Three-index inequalities that P, Q and G leave violated

Example 1: thioformamide with its C–H6 bond stretched to 2.15 Å, in the valence orbitals of 6-31G

Thioformamide (CH₃NS, SMILES NC=S), with its C–H6 bond stretched from 1.09 to 2.15 Å. Its nuclei are fixed at these points, in Å:
N 0.282 −1.513 0
C −0.469 −0.407 0
S 0.141 1.101 0
H4 1.285 −1.411 0
H5 −0.116 −2.436 0
H6 −2.593 −0.74 0
We keep 18 electrons in 15 localized RHF/6-31G valence orbitals, freeze 14 core electrons and leave out everything beyond the span of the intrinsic atomic orbitals (built on a minimal ANO-RCC basis). Filled in Hartree–Fock: 1 = σ(N–C), 2 = πz(N–C), 3 = σ(N–H4), 4 = σ(N–H5), 5 = σ(C–S), 6 = πz(C–S), 7 = σ(C–H6), 8 = s(S), 9 = p(S). Empty: 10 = σ*(N–C), 11 = πz*(N–C–S), 12 = σ*(N–H4), 13 = σ*(N–H5), 14 = σ*(C–S), 15 = σ*(C–H6).

H is the Hamiltonian in these orbitals, defined by its integrals rounded to doubles, and E₀ is its lowest singlet energy, in this finite basis and not the continuum. Energies are in millihartree, measured from the Hartree–Fock energy, rounded to −491.32422 hartree. Hartree–Fock means the solution that our iterations reach, which need not be the lowest. Bounds are proved, rounding errors included, and other numbers are only computed. The bounds are rounded outwards, and the windows between them come from the printed numbers. A solve can stop short of its optimum, usually by under 0.1 millihartree, so two solves of the same program can differ slightly.

A lower bound L comes from a semidefinite program that writes H − L as a sum of squares, plus terms that vanish at this electron number and spin. The P, Q and G conditions supply the squares O†O in which O is a sum of terms a_p a_q (P), of terms a†_p a†_q (Q), or of terms a†_p a_q and a constant (G). The T2′ condition supplies (C + u)†(C + u) + (C + v)(C + v)†, whose three-body parts cancel. Here C is a sum of cubic terms a†_p a_q a_r, and u and v are sums of single annihilators. The T1 condition supplies C†C + CC† with C a sum of terms a_p a_q a_r. For a singlet, T1 and T2′ each split by the spin of C, into a doublet and a quartet part. The quartet part of T2′ has no u or v, so it is plain T2. The dual program minimizes the energy over one- and two-electron density matrices that give the vanishing terms a zero mean and no allowed square a negative one. No real state need have these relaxed density matrices. A square's mean is a quadratic form in its coefficients, so each condition says that this form's matrix has no negative eigenvalue. To write it, we normal-order the terms with respect to Hartree–Fock, and count distinct products of spin-orbital operators as orthonormal.

An upper bound comes from a trial state, for which we try two or more choices of orbitals and starting point, suggested by a rough solve with the whole T2′ doublet, and keep the most promising. Apart from the bound, we compute the state's second-order perturbation correction, from a random sample of its terms if there are too many to sum.

A selected-CI trial state of about 1.9 million determinants in localized orbitals gives E₀ ≤ −215.7, and second-order perturbation theory would lower its energy by less than 0.01. P, Q and G give E₀ ≥ −270.2, so the window between the bounds is 54.5 wide.

We show by hand that no state has the relaxed density matrices of P, Q and G. Any C that is cubic in creators and annihilators has {C†, C} = C†C + CC† ≥ 0, and this anticommutator is at most a two-electron operator. To find short C that violate it, we take the terms that weigh most in the lowest eigenvectors of the T1 and T2 matrices, up to 900 for each spin and symmetry, and run a beam search over sums of up to four of them. Here are a few, picked for both violation and variety, with their coefficients rounded to integers. Spin orbitals are written as an orbital's number and a spin, n is a†a, and means are in thousandths. Everything is real, so ⟨{B†, A}⟩ = ⟨{A†, B}⟩.

Inequality 1 is of type T2, on 4 = σ(N–H5), 11 = πz*(N–C–S) and 13 = σ*(N–H5).
Let C = a†11↓ a13↑ a4↑.
{C†, C} = n11↓ + n4↑ n13↑ − n4↑ n11↓ − n11↓ n13↑
operator | trial state | relaxed
n11↓ | 42.0 | 57.7
n4↑ n13↑ | 1.9 | 2.6
n4↑ n11↓ | 40.9 | 51.3
n11↓ n13↑ | 1.4 | 10.7
At the relaxed density matrices:
⟨{C†, C}⟩ = 57.7 + 2.6 − 51.3 − 10.7 = −1.7
That is negative, where the trial state gives 1.6. Imposing T2′ on this triple of orbitals, with every choice of spins and any u and v, raises the lower bound by 0.05.

Inequality 2 is of type T1, on 2 = πz(N–C), 3 = σ(N–H4), 12 = σ*(N–H4) and 15 = σ*(C–H6).
Let A = a12↑ a3↑ a2↓ and B = a15↑ a3↑ a2↓.
{A†, A} = 1 − n3↑ − n12↑ − n2↓ + n3↑ n12↑ + n2↓ n3↑ + n2↓ n12↑
{B†, B} = 1 − n3↑ − n15↑ − n2↓ + n3↑ n15↑ + n2↓ n3↑ + n2↓ n15↑
{A†, B} = −a†12↑ a15↑ + n3↑ a†12↑ a15↑ + n2↓ a†12↑ a15↑
operator | trial state | relaxed
n3↑ | 988.82 | 985.01
n12↑ | 12.93 | 19.18
n2↓ | 985.07 | 970.78
n3↑ n12↑ | 3.53 | 5.05
n2↓ n3↑ | 974.87 | 960.87
n2↓ n12↑ | 11.95 | 9.62
a†12↑ a15↑ | −14.04 | −19.25
n3↑ a†12↑ a15↑ | −14.43 | −19.36
n2↓ a†12↑ a15↑ | −14.09 | −19.48
n15↑ | 127.10 | 146.57
n3↑ n15↑ | 124.93 | 138.26
n2↓ n15↑ | 124.85 | 141.17
At the relaxed density matrices:
⟨{A†, A}⟩ = 1000 − 985.01 − 19.18 − 970.78 + 5.05 + 960.87 + 9.62 = 0.57
⟨{B†, B}⟩ = 1000 − 985.01 − 146.57 − 970.78 + 138.26 + 960.87 + 141.17 = 137.94
⟨{A†, B}⟩ = 19.25 − 19.36 − 19.48 = −19.59
Take C = 6A + B. Then ⟨{C†, C}⟩ = 36·0.57 + 137.94 − 12·19.59 = −76.62.
That is negative, where the trial state gives 76.98. Imposing T1 on these triples of orbitals, with every choice of spins, raises the lower bound by 0.13.

Inequality 3 is of type T2, on 4 = σ(N–H5), 11 = πz*(N–C–S) and 13 = σ*(N–H5).
Let A = a†11↓ a4↓ a13↑ and B = a†11↑ a13↑ a4↑.
{A†, A} = n11↓ + n4↓ n13↑ − n11↓ n13↑ − n4↓ n11↓
{B†, B} = n11↑ − n4↑ n11↑ + n4↑ n13↑ − n11↑ n13↑
{A†, B} = −a†11↑ a†4↓ a11↓ a4↑
operator | trial state | relaxed
n11↓ | 42.0 | 57.7
n4↓ n13↑ | 3.5 | 3.5
n11↓ n13↑ | 1.4 | 10.7
n4↓ n11↓ | 41.1 | 52.1
a†11↑ a†4↓ a11↓ a4↑ | −0.2 | −0.8
n11↑ | 42.0 | 57.7
n4↑ n11↑ | 41.1 | 52.1
n4↑ n13↑ | 1.9 | 2.6
n11↑ n13↑ | 0.7 | 9.0
At the relaxed density matrices:
⟨{A†, A}⟩ = 57.7 + 3.5 − 10.7 − 52.1 = −1.6
⟨{B†, B}⟩ = 57.7 − 52.1 + 2.6 − 9.0 = −0.8
⟨{A†, B}⟩ = 0.8
Take C = A − B. Then ⟨{C†, C}⟩ = −1.6 − 0.8 − 2·0.8 = −4.0.
That is negative, where the trial state gives 4.7. Imposing T2′ on these triples of orbitals, with every choice of spins and any u and v, raises the lower bound by 0.05.

Inequality 4 is of type T1, on 2 = πz(N–C), 4 = σ(N–H5), 12 = σ*(N–H4) and 13 = σ*(N–H5).
Let A = a13↑ a4↑ a2↑ and B = a12↑ a4↑ a2↑.
{A†, A} = 1 − n2↑ − n4↑ − n13↑ + n2↑ n4↑ + n2↑ n13↑ + n4↑ n13↑
{B†, B} = 1 − n2↑ − n4↑ − n12↑ + n2↑ n4↑ + n2↑ n12↑ + n4↑ n12↑
{A†, B} = −a†13↑ a12↑ + n2↑ a†13↑ a12↑ + n4↑ a†13↑ a12↑
operator | trial state | relaxed
n2↑ | 985.07 | 970.78
n4↑ | 989.10 | 985.53
n13↑ | 11.30 | 16.25
n2↑ n4↑ | 974.54 | 961.23
n2↑ n13↑ | 10.59 | 7.85
n4↑ n13↑ | 1.94 | 2.56
a†13↑ a12↑ | −0.65 | −1.01
n2↑ a†13↑ a12↑ | −0.90 | −2.34
n4↑ a†13↑ a12↑ | −0.60 | −1.20
n12↑ | 12.93 | 19.18
n2↑ n12↑ | 12.18 | 10.71
n4↑ n12↑ | 12.25 | 14.12
At the relaxed density matrices:
⟨{A†, A}⟩ = 1000 − 970.78 − 985.53 − 16.25 + 961.23 + 7.85 + 2.56 = −0.92
⟨{B†, B}⟩ = 1000 − 970.78 − 985.53 − 19.18 + 961.23 + 10.71 + 14.12 = 10.57
⟨{A†, B}⟩ = 1.01 − 2.34 − 1.20 = −2.53
Take C = 3A + B. Then ⟨{C†, C}⟩ = −9·0.92 + 10.57 − 6·2.53 = −12.89.
That is negative, where the trial state gives 21.17. Imposing T1 on these triples of orbitals, with every choice of spins, raises the lower bound by 0.11.

Inequality 5 is of type T2, on 4 = σ(N–H5), 9 = p(S), 13 = σ*(N–H5) and 15 = σ*(C–H6).
Let A = a†15↓ a13↑ a4↑, B = a†15↓ a15↑ a4↑ and D = a†15↓ a13↑ a9↑.
{A†, A} = n15↓ + n4↑ n13↑ − n4↑ n15↓ − n13↑ n15↓
{B†, B} = n15↓ + n4↑ n15↑ − n4↑ n15↓ − n15↑ n15↓
{D†, D} = n15↓ + n9↑ n13↑ − n9↑ n15↓ − n13↑ n15↓
{A†, B} = n4↑ a†13↑ a15↑ − n15↓ a†13↑ a15↑
{A†, D} = n13↑ a†4↑ a9↑ − n15↓ a†4↑ a9↑
{B†, D} = a†4↑ a†15↑ a13↑ a9↑
operator | trial state | relaxed
n15↓ | 127.10 | 146.57
n4↑ n13↑ | 1.94 | 2.56
n4↑ n15↓ | 125.41 | 141.10
n13↑ n15↓ | 1.83 | 9.23
n4↑ a†13↑ a15↑ | 6.66 | 9.61
n15↓ a†13↑ a15↑ | 5.13 | 2.63
n13↑ a†4↑ a9↑ | −0.33 | −0.33
n15↓ a†4↑ a9↑ | 1.41 | 2.33
n4↑ n15↑ | 125.33 | 140.91
n15↑ n15↓ | 110.53 | 113.59
a†4↑ a†15↑ a13↑ a9↑ | −0.03 | −0.72
n9↑ n13↑ | 10.55 | 11.06
n9↑ n15↓ | 113.12 | 129.07
At the relaxed density matrices:
⟨{A†, A}⟩ = 146.57 + 2.56 − 141.10 − 9.23 = −1.20
⟨{B†, B}⟩ = 146.57 + 140.91 − 141.10 − 113.59 = 32.79
⟨{D†, D}⟩ = 146.57 + 11.06 − 129.07 − 9.23 = 19.33
⟨{A†, B}⟩ = 9.61 − 2.63 = 6.98
⟨{A†, D}⟩ = −0.33 − 2.33 = −2.66
⟨{B†, D}⟩ = −0.72
Take C = 5A − B + D. Then ⟨{C†, C}⟩ = −25·1.20 + 32.79 + 19.33 − 10·6.98 − 10·2.66 + 2·0.72 = −72.84.
That is negative, where the trial state gives 51.55. Imposing T2′ on these triples of orbitals, with every choice of spins and any u and v, raises the lower bound by 0.05.

Inequality 6 is of type T1, on 1 = σ(N–C), 2 = πz(N–C), 4 = σ(N–H5), 10 = σ*(N–C), 11 = πz*(N–C–S) and 13 = σ*(N–H5).
Let A = a13↑ a4↑ a2↓, B = a13↑ a1↑ a2↓ and D = a13↑ a10↑ a11↓.
{A†, A} = 1 − n4↑ − n13↑ − n2↓ + n4↑ n13↑ + n2↓ n4↑ + n2↓ n13↑
{B†, B} = 1 − n1↑ − n13↑ − n2↓ + n1↑ n13↑ + n1↑ n2↓ + n2↓ n13↑
{D†, D} = 1 − n10↑ − n13↑ − n11↓ + n10↑ n13↑ + n10↑ n11↓ + n11↓ n13↑
{A†, B} = −a†4↑ a1↑ + n13↑ a†4↑ a1↑ + n2↓ a†4↑ a1↑
{A†, D} = a†4↑ a†2↓ a11↓ a10↑
{B†, D} = a†1↑ a†2↓ a11↓ a10↑
operator | trial state | relaxed
n4↑ | 989.10 | 985.53
n13↑ | 11.30 | 16.25
n2↓ | 985.07 | 970.78
n4↑ n13↑ | 1.94 | 2.56
n2↓ n4↑ | 975.08 | 961.26
n2↓ n13↑ | 10.37 | 7.27
a†4↑ a1↑ | 1.81 | 1.95
n13↑ a†4↑ a1↑ | 0.86 | 1.51
n2↓ a†4↑ a1↑ | 1.53 | 2.23
a†4↑ a†2↓ a11↓ a10↑ | 6.75 | 13.22
n1↑ | 987.98 | 983.69
n1↑ n13↑ | 10.67 | 10.62
n1↑ n2↓ | 975.76 | 960.35
a†1↑ a†2↓ a11↓ a10↑ | −44.47 | −55.43
n10↑ | 13.17 | 18.11
n11↓ | 42.04 | 57.66
n10↑ n13↑ | 0.32 | 7.59
n10↑ n11↓ | 3.60 | 8.54
n11↓ n13↑ | 1.35 | 10.71
At the relaxed density matrices:
⟨{A†, A}⟩ = 1000 − 985.53 − 16.25 − 970.78 + 2.56 + 961.26 + 7.27 = −1.47
⟨{B†, B}⟩ = 1000 − 983.69 − 16.25 − 970.78 + 10.62 + 960.35 + 7.27 = 7.52
⟨{D†, D}⟩ = 1000 − 18.11 − 16.25 − 57.66 + 7.59 + 8.54 + 10.71 = 934.82
⟨{A†, B}⟩ = −1.95 + 1.51 + 2.23 = 1.79
⟨{A†, D}⟩ = 13.22
⟨{B†, D}⟩ = −55.43
Take C = 20A − 7B − D. Then ⟨{C†, C}⟩ = −400·1.47 + 49·7.52 + 934.82 − 280·1.79 − 40·13.22 − 14·55.43 = −1090.72.
That is negative, where the trial state gives 1261.83. Imposing T1 on these triples of orbitals, with every choice of spins, raises the lower bound by 0.21.

Now we try longer operators. For each condition below we find the lowest eigenvector of its whole matrix at the relaxed density matrices of P, Q and G. We rank its cubic terms by their squared coefficient times their diagonal element's height above that eigenvalue. We take the highest, with every choice of spins on the same orbitals, and impose the condition on those alone, with any u and v for T2′. The eigenvalues are those of that smaller matrix, in thousandths. A negative eigenvalue is a violation, and any above −0.05 is shown as 0.

T2 quartet:
cubic terms | lowest eigenvalue | fifth | E₀ ≥ | gain
10 | −0.9 | 0 | −270.2 | 0.0
30 | −7.2 | 0 | −269.9 | 0.3
100 | −11.4 | −0.8 | −269.0 | 1.2
300 | −13.7 | −4.8 | −265.2 | 5.0
1575 (all) | −14.2 | −11.0 | −245.3 | 24.9

T2′ doublet:
cubic terms | lowest eigenvalue | fifth | E₀ ≥ | gain
16 | 0 | 0 | −270.2 | 0.0
49 | −13.8 | 0 | −269.0 | 1.2
150 | −25.3 | −4.7 | −263.8 | 6.4
439 | −33.5 | −13.3 | −251.6 | 18.6
1362 | −38.5 | −24.5 | −227.2 | 43.0
3375 (all) | −38.9 | −30.1 | −218.2 | 52.0

Example 2: thioformamide with its C–S bond stretched to 2.20 Å, in the valence orbitals of 6-31G

The definitions and methods carry over from above, with every symbol now referring to this example.

Thioformamide (CH₃NS, SMILES NC=S), with its C–S bond stretched from 1.63 to 2.20 Å. Its nuclei are fixed at these points, in Å:
N 0.142 −1.784 0
C −0.609 −0.678 0
S 0.216 1.362 0
H4 1.145 −1.682 0
H5 −0.256 −2.707 0
H6 −1.682 −0.846 0
We keep 18 electrons in 15 localized RHF/6-31G valence orbitals, freeze 14 core electrons and leave out everything beyond the span of the intrinsic atomic orbitals (built on a minimal ANO-RCC basis). Filled in Hartree–Fock: 1 = σ(N–C), 2 = πz(N–C), 3 = σ(N–H4), 4 = σ(N–H5), 5 = σ(C–S), 6 = σ(C–H6), 7 = s(S), 8 = p(S), 9 = pz(S). Empty: 10 = σ*(N–C), 11 = πz*(N–C), 12 = σ*(N–H4), 13 = σ*(N–H5), 14 = σ*(C–S), 15 = σ*(C–H6).

Energies are in millihartree, measured from the Hartree–Fock energy, rounded to −491.43997 hartree.

A selected-CI trial state of about 500,000 determinants in localized orbitals gives E₀ ≤ −168.8, and second-order perturbation theory would lower its energy by 0.02. P, Q and G give E₀ ≥ −223.0, so the window between the bounds is 54.2 wide.

Inequality 1 is of type T2, on 2 = πz(N–C), 5 = σ(C–S) and 14 = σ*(C–S).
Let C = a†2↓ a14↑ a5↑.
{C†, C} = n2↓ + n5↑ n14↑ − n2↓ n5↑ − n2↓ n14↑
operator | trial state | relaxed
n2↓ | 976.0 | 964.3
n5↑ n14↑ | 10.7 | 15.1
n2↓ n5↑ | 937.8 | 921.9
n2↓ n14↑ | 45.0 | 60.0
At the relaxed density matrices:
⟨{C†, C}⟩ = 964.3 + 15.1 − 921.9 − 60.0 = −2.5
That is negative, where the trial state gives 3.9. Imposing T2′ on this triple of orbitals, with every choice of spins and any u and v, raises the lower bound by 0.03.

Inequality 2 is of type T2, on 3 = σ(N–H4), 11 = πz*(N–C) and 12 = σ*(N–H4).
Let C = a†11↓ a3↓ a12↑.
{C†, C} = n11↓ + n3↓ n12↑ − n11↓ n12↑ − n3↓ n11↓
operator | trial state | relaxed
n11↓ | 61.0 | 91.1
n3↓ n12↑ | 3.2 | 2.8
n11↓ n12↑ | 1.7 | 11.4
n3↓ n11↓ | 59.7 | 84.9
At the relaxed density matrices:
⟨{C†, C}⟩ = 91.1 + 2.8 − 11.4 − 84.9 = −2.4
That is negative, where the trial state gives 2.8. Imposing T2′ on this triple of orbitals, with every choice of spins and any u and v, raises the lower bound by 0.08.

Inequality 3 is of type T1, on 5 = σ(C–S), 6 = σ(C–H6), 11 = πz*(N–C) and 15 = σ*(C–H6).
Let A = a15↑ a11↑ a6↑ and B = a15↑ a11↑ a5↑.
{A†, A} = 1 − n6↑ − n11↑ − n15↑ + n6↑ n11↑ + n6↑ n15↑ + n11↑ n15↑
{B†, B} = 1 − n5↑ − n11↑ − n15↑ + n5↑ n11↑ + n5↑ n15↑ + n11↑ n15↑
{A†, B} = −a†6↑ a5↑ + n11↑ a†6↑ a5↑ + n15↑ a†6↑ a5↑
operator | trial state | relaxed
n6↑ | 986.8 | 981.6
n11↑ | 61.0 | 91.1
n15↑ | 11.3 | 16.8
n6↑ n11↑ | 58.8 | 81.6
n6↑ n15↑ | 1.5 | 0.7
n11↑ n15↑ | 0.8 | 6.3
a†6↑ a5↑ | 5.8 | 6.9
n11↑ a†6↑ a5↑ | 0.6 | −2.4
n15↑ a†6↑ a5↑ | 0.4 | 0.2
n5↑ | 959.4 | 946.0
n5↑ n11↑ | 51.4 | 71.2
n5↑ n15↑ | 10.1 | 8.4
At the relaxed density matrices:
⟨{A†, A}⟩ = 1000 − 981.6 − 91.1 − 16.8 + 81.6 + 0.7 + 6.3 = −0.9
⟨{B†, B}⟩ = 1000 − 946.0 − 91.1 − 16.8 + 71.2 + 8.4 + 6.3 = 32.0
⟨{A†, B}⟩ = −6.9 − 2.4 + 0.2 = −9.1
Take C = 3A + B. Then ⟨{C†, C}⟩ = −9·0.9 + 32.0 − 6·9.1 = −30.7.
That is negative, where the trial state gives 19.8. Imposing T1 on these triples of orbitals, with every choice of spins, raises the lower bound by 0.21.

Inequality 4 is of type T1, on 5 = σ(C–S), 6 = σ(C–H6), 11 = πz*(N–C) and 15 = σ*(C–H6).
Let A = a15↑ a11↑ a6↓ and B = a15↑ a11↑ a5↓.
{A†, A} = 1 − n11↑ − n15↑ − n6↓ + n11↑ n15↑ + n6↓ n11↑ + n6↓ n15↑
{B†, B} = 1 − n11↑ − n15↑ − n5↓ + n11↑ n15↑ + n5↓ n11↑ + n5↓ n15↑
{A†, B} = −a†6↓ a5↓ + n11↑ a†6↓ a5↓ + n15↑ a†6↓ a5↓
operator | trial state | relaxed
n11↑ | 61.0 | 91.1
n15↑ | 11.3 | 16.8
n6↓ | 986.8 | 981.6
n11↑ n15↑ | 0.8 | 6.3
n6↓ n11↑ | 58.7 | 80.8
n6↓ n15↑ | 2.6 | 1.4
a†6↓ a5↓ | 5.8 | 6.9
n11↑ a†6↓ a5↓ | 1.1 | −0.2
n15↑ a†6↓ a5↓ | 0.4 | −0.6
n5↓ | 959.4 | 946.0
n5↓ n11↑ | 47.6 | 63.3
n5↓ n15↑ | 10.0 | 7.5
At the relaxed density matrices:
⟨{A†, A}⟩ = 1000 − 91.1 − 16.8 − 981.6 + 6.3 + 80.8 + 1.4 = −1.0
⟨{B†, B}⟩ = 1000 − 91.1 − 16.8 − 946.0 + 6.3 + 63.3 + 7.5 = 23.2
⟨{A†, B}⟩ = −6.9 − 0.2 − 0.6 = −7.7
Take C = 3A + B. Then ⟨{C†, C}⟩ = −9·1.0 + 23.2 − 6·7.7 = −32.0.
That is negative, where the trial state gives 27.9. Imposing T1 on these triples of orbitals, with every choice of spins, raises the lower bound by 0.21.

Inequality 5 is of type T1, on 2 = πz(N–C), 3 = σ(N–H4), 11 = πz*(N–C) and 12 = σ*(N–H4).
Let A = a12↑ a3↑ a2↓, B = a3↑ a2↑ a12↓ and D = a12↑ a11↑ a12↓.
{A†, A} = 1 − n3↑ − n12↑ − n2↓ + n3↑ n12↑ + n2↓ n3↑ + n2↓ n12↑
{B†, B} = 1 − n2↑ − n3↑ − n12↓ + n2↑ n3↑ + n2↑ n12↓ + n3↑ n12↓
{D†, D} = 1 − n11↑ − n12↑ − n12↓ + n11↑ n12↑ + n11↑ n12↓ + n12↑ n12↓
{A†, B} = −a†12↑ a†2↓ a12↓ a2↑
{A†, D} = a†3↑ a†2↓ a12↓ a11↑
{B†, D} = a†2↑ a†3↑ a12↑ a11↑
operator | trial state | relaxed
n3↑ | 989.05 | 985.47
n12↑ | 11.06 | 15.70
n2↓ | 976.01 | 964.30
n3↑ n12↑ | 1.52 | 1.79
n2↓ n3↑ | 966.20 | 954.78
n2↓ n12↑ | 10.02 | 6.57
a†12↑ a†2↓ a12↓ a2↑ | −0.24 | −1.17
a†3↑ a†2↓ a12↓ a11↑ | −14.05 | −26.38
n2↑ | 976.01 | 964.30
n12↓ | 11.06 | 15.70
n2↑ n3↑ | 965.52 | 954.66
n2↑ n12↓ | 10.02 | 6.57
n3↑ n12↓ | 3.22 | 2.84
a†2↑ a†3↑ a12↑ a11↑ | −9.03 | −1.72
n11↑ | 61.02 | 91.10
n11↑ n12↑ | 0.93 | 8.71
n11↑ n12↓ | 1.71 | 11.37
n12↑ n12↓ | 7.79 | 13.51
At the relaxed density matrices:
⟨{A†, A}⟩ = 1000 − 985.47 − 15.70 − 964.30 + 1.79 + 954.78 + 6.57 = −2.33
⟨{B†, B}⟩ = 1000 − 964.30 − 985.47 − 15.70 + 954.66 + 6.57 + 2.84 = −1.40
⟨{D†, D}⟩ = 1000 − 91.10 − 15.70 − 15.70 + 8.71 + 11.37 + 13.51 = 911.09
⟨{A†, B}⟩ = 1.17
⟨{A†, D}⟩ = −26.38
⟨{B†, D}⟩ = −1.72
Take C = 20A − 10B + D. Then ⟨{C†, C}⟩ = −400·2.33 − 100·1.40 + 911.09 − 400·1.17 − 40·26.38 + 20·1.72 = −1649.71.
That is negative, where the trial state gives 1361.89. Imposing T1 on these triples of orbitals, with every choice of spins, raises the lower bound by 0.23.

Inequality 6 is of type T1, on 1 = σ(N–C), 2 = πz(N–C), 4 = σ(N–H5), 10 = σ*(N–C), 11 = πz*(N–C) and 13 = σ*(N–H5).
Let A = a13↑ a4↑ a2↓, B = a13↑ a1↑ a2↓, D = a13↑ a10↑ a11↓ and F = a13↑ a11↑ a13↓.
{A†, A} = 1 − n4↑ − n13↑ − n2↓ + n4↑ n13↑ + n2↓ n4↑ + n2↓ n13↑
{B†, B} = 1 − n1↑ − n13↑ − n2↓ + n1↑ n13↑ + n1↑ n2↓ + n2↓ n13↑
{D†, D} = 1 − n10↑ − n13↑ − n11↓ + n10↑ n13↑ + n10↑ n11↓ + n11↓ n13↑
{F†, F} = 1 − n11↑ − n13↑ − n13↓ + n11↑ n13↑ + n11↑ n13↓ + n13↑ n13↓
{A†, B} = −a†4↑ a1↑ + n13↑ a†4↑ a1↑ + n2↓ a†4↑ a1↑
{A†, D} = a†4↑ a†2↓ a11↓ a10↑
{A†, F} = a†4↑ a†2↓ a13↓ a11↑
{B†, D} = a†1↑ a†2↓ a11↓ a10↑
{B†, F} = a†1↑ a†2↓ a13↓ a11↑
{D†, F} = a†10↑ a†11↓ a13↓ a11↑
operator | trial state | relaxed
n4↑ | 988.94 | 985.06
n13↑ | 11.00 | 15.93
n2↓ | 976.01 | 964.30
n4↑ n13↑ | 1.60 | 1.95
n2↓ n4↑ | 966.07 | 954.73
n2↓ n13↑ | 9.95 | 6.41
a†4↑ a1↑ | 2.54 | 2.82
n13↑ a†4↑ a1↑ | 0.89 | 1.61
n2↓ a†4↑ a1↑ | 2.16 | 3.19
a†4↑ a†2↓ a11↓ a10↑ | 7.17 | 11.84
a†4↑ a†2↓ a13↓ a11↑ | −14.10 | −27.40
n1↑ | 988.09 | 984.17
n1↑ n13↑ | 10.36 | 10.21
n1↑ n2↓ | 967.49 | 955.38
a†1↑ a†2↓ a11↓ a10↑ | −49.66 | −59.46
a†1↑ a†2↓ a13↓ a11↑ | −2.16 | −7.92
n10↑ | 13.13 | 17.65
n11↓ | 61.02 | 91.10
n10↑ n13↑ | 0.33 | 7.32
n10↑ n11↓ | 4.19 | 8.03
n11↓ n13↑ | 1.64 | 11.43
a†10↑ a†11↓ a13↓ a11↑ | 0.10 | 0.22
n11↑ | 61.02 | 91.10
n13↓ | 11.00 | 15.93
n11↑ n13↑ | 0.87 | 8.62
n11↑ n13↓ | 1.64 | 11.43
n13↑ n13↓ | 7.84 | 13.75
At the relaxed density matrices:
⟨{A†, A}⟩ = 1000 − 985.06 − 15.93 − 964.30 + 1.95 + 954.73 + 6.41 = −2.20
⟨{B†, B}⟩ = 1000 − 984.17 − 15.93 − 964.30 + 10.21 + 955.38 + 6.41 = 7.60
⟨{D†, D}⟩ = 1000 − 17.65 − 15.93 − 91.10 + 7.32 + 8.03 + 11.43 = 902.10
⟨{F†, F}⟩ = 1000 − 91.10 − 15.93 − 15.93 + 8.62 + 11.43 + 13.75 = 910.84
⟨{A†, B}⟩ = −2.82 + 1.61 + 3.19 = 1.98
⟨{A†, D}⟩ = 11.84
⟨{A†, F}⟩ = −27.40
⟨{B†, D}⟩ = −59.46
⟨{B†, F}⟩ = −7.92
⟨{D†, F}⟩ = 0.22
Take C = 20A − 7B − D + F. Then ⟨{C†, C}⟩ = −400·2.20 + 49·7.60 + 902.10 + 910.84 − 280·1.98 − 40·11.84 − 40·27.40 − 14·59.46 + 14·7.92 − 2·0.22 = −1540.66.
That is negative, where the trial state gives 1479.84. Imposing T1 on these triples of orbitals, with every choice of spins, raises the lower bound by 0.37.

Now we try longer operators.

T1 quartet:
cubic terms | lowest eigenvalue | fifth | E₀ ≥ | gain
10 | −1.9 | 0 | −223.0 | 0.0
30 | −6.8 | 0 | −222.2 | 0.8
455 (all) | −7.6 | −4.7 | −216.1 | 6.9

T2 quartet:
cubic terms | lowest eigenvalue | fifth | E₀ ≥ | gain
10 | −4.3 | 0 | −222.8 | 0.2
30 | −9.7 | 0 | −222.0 | 1.0
100 | −13.5 | −3.9 | −220.3 | 2.7
300 | −15.2 | −7.0 | −213.4 | 9.6
1575 (all) | −15.6 | −11.9 | −196.8 | 26.2

T2′ doublet:
cubic terms | lowest eigenvalue | fifth | E₀ ≥ | gain
12 | −1.4 | 0 | −223.0 | 0.0
44 | −17.3 | −2.1 | −221.6 | 1.4
157 | −31.3 | −10.8 | −214.2 | 8.8
433 | −38.3 | −16.2 | −201.5 | 21.5
1316 | −42.0 | −24.7 | −178.7 | 44.3
3375 (all) | −42.3 | −30.3 | −171.4 | 51.6